Anticommutation bounds for the Kitaev model in a field on an 8-site fragment of the face-centred cubic lattice

With Pauli matrices X, Y, Z on 8 sites, H is the sum of
2XᵢXⱼ on i–j = 2–3, 4–8, 6–7
2YᵢYⱼ on i–j = 1–4, 2–5, 7–8
2ZᵢZⱼ on i–j = 1–2, 3–5, 4–7
−Zᵢ on every site
Bound its lowest eigenvalue E₀.

Bounds, including those on the stars' eigenvalues, are rounded outwards (lower ones down, upper ones up). Percentages come from the printed bounds.

The 17 terms alone give E₀ ≥ −9×2 − 8×1 = −26. If strings P anticommute in pairs, (Σ cP)² = Σ c². Split H into such groups, and add up their minima:
  2X₂X₃ + 2Y₂Y₅ + 2Z₁Z₂ ≥ −√12
  2X₄X₈ + 2Y₁Y₄ + 2Z₄Z₇ ≥ −√12
  2X₆X₇ + 2Y₇Y₈ − Z₇ ≥ −3
  the 8 terms left, one by one, ≥ −9
So E₀ ≥ −2×√12 − 3 − 2 − 7×1 ≥ −18.929.

Halving some terms between two groups does better:
  X₂X₃ + Y₂Y₅ + 2Z₁Z₂ ≥ −√6
  X₂X₃ + Y₂Y₅ + 2Z₃Z₅ ≥ −√6
  X₄X₈ + Y₁Y₄ + 2Z₄Z₇ ≥ −√6
  X₄X₈ + Y₁Y₄ − Z₄ ≥ −√3
  X₆X₇ + Y₇Y₈ − Z₇ ≥ −√3
  X₆X₇ − Z₆ ≥ −√2
  Y₇Y₈ − Z₈ ≥ −√2
  the 4 terms left, one by one, ≥ −4
So E₀ ≥ −3×√6 − 2×√3 − 2×√2 − 4×1 ≥ −17.641.

Or split H into stars, each with the field on a site and half of each of its bonds. Their lowest eigenvalues are at least −2.237 for {1,3,5}, −2.45 for {2,4,7}, −1.415 for {6} and −1.733 for {8}, so E₀ ≥ −17.209.

From above, take a stabilizer state with Z₁ = Z₃ = +1 and X₄X₈ = X₆X₇ = Y₂Y₅ = −1. The other 12 terms average 0, as each anticommutes with one of these (X₂X₃ with Z₃, Y₁Y₄ with Z₁, Y₇Y₈ with X₄X₈, Z₁Z₂ with Y₂Y₅, Z₃Z₅ with Y₂Y₅, Z₄Z₇ with X₄X₈, Z₂ with Y₂Y₅, Z₄ with X₄X₈, …). So E₀ ≤ −3×2 − 2×1 = −8.

Diagonalization certifies −12.08124 ≤ E₀ ≤ −12.08123. Relative to that upper bound, the groups are 46% off, the stars 42% and the stabilizer state 34%. A moment bound minimizes ⟨H⟩ requiring only ⟨O†O⟩ ≥ 0, for O in the span of 1 and:
  the 24 single Paulis (62 moments after symmetry): E₀ ≥ −18.587, 54% off
  the 17 terms, knowing only which anticommute (Lovász): E₀ ≥ −16.895, 40% off
  the terms, with their true products (119 moments): E₀ ≥ −12.888, 6.7% off
  + all strings on a site or bond (524 moments, 0.1 s): E₀ ≥ −12.244, 1.3% off
  + products of touching terms (655 moments, 0.3 s): E₀ ≥ −12.128, 0.39% off
  + products of any two terms (1648 moments, 2 s): E₀ ≥ −12.08124, <0.001% off

Uncertified means of each type of term:
term | Lovász | last relaxation | a ground state
XX | −0.443 | −0.575 | −0.575
YY | −0.420 | −0.540 | −0.540
ZZ | −0.833 | −0.468 | −0.468
Z | 0.839 | 0.323 | 0.323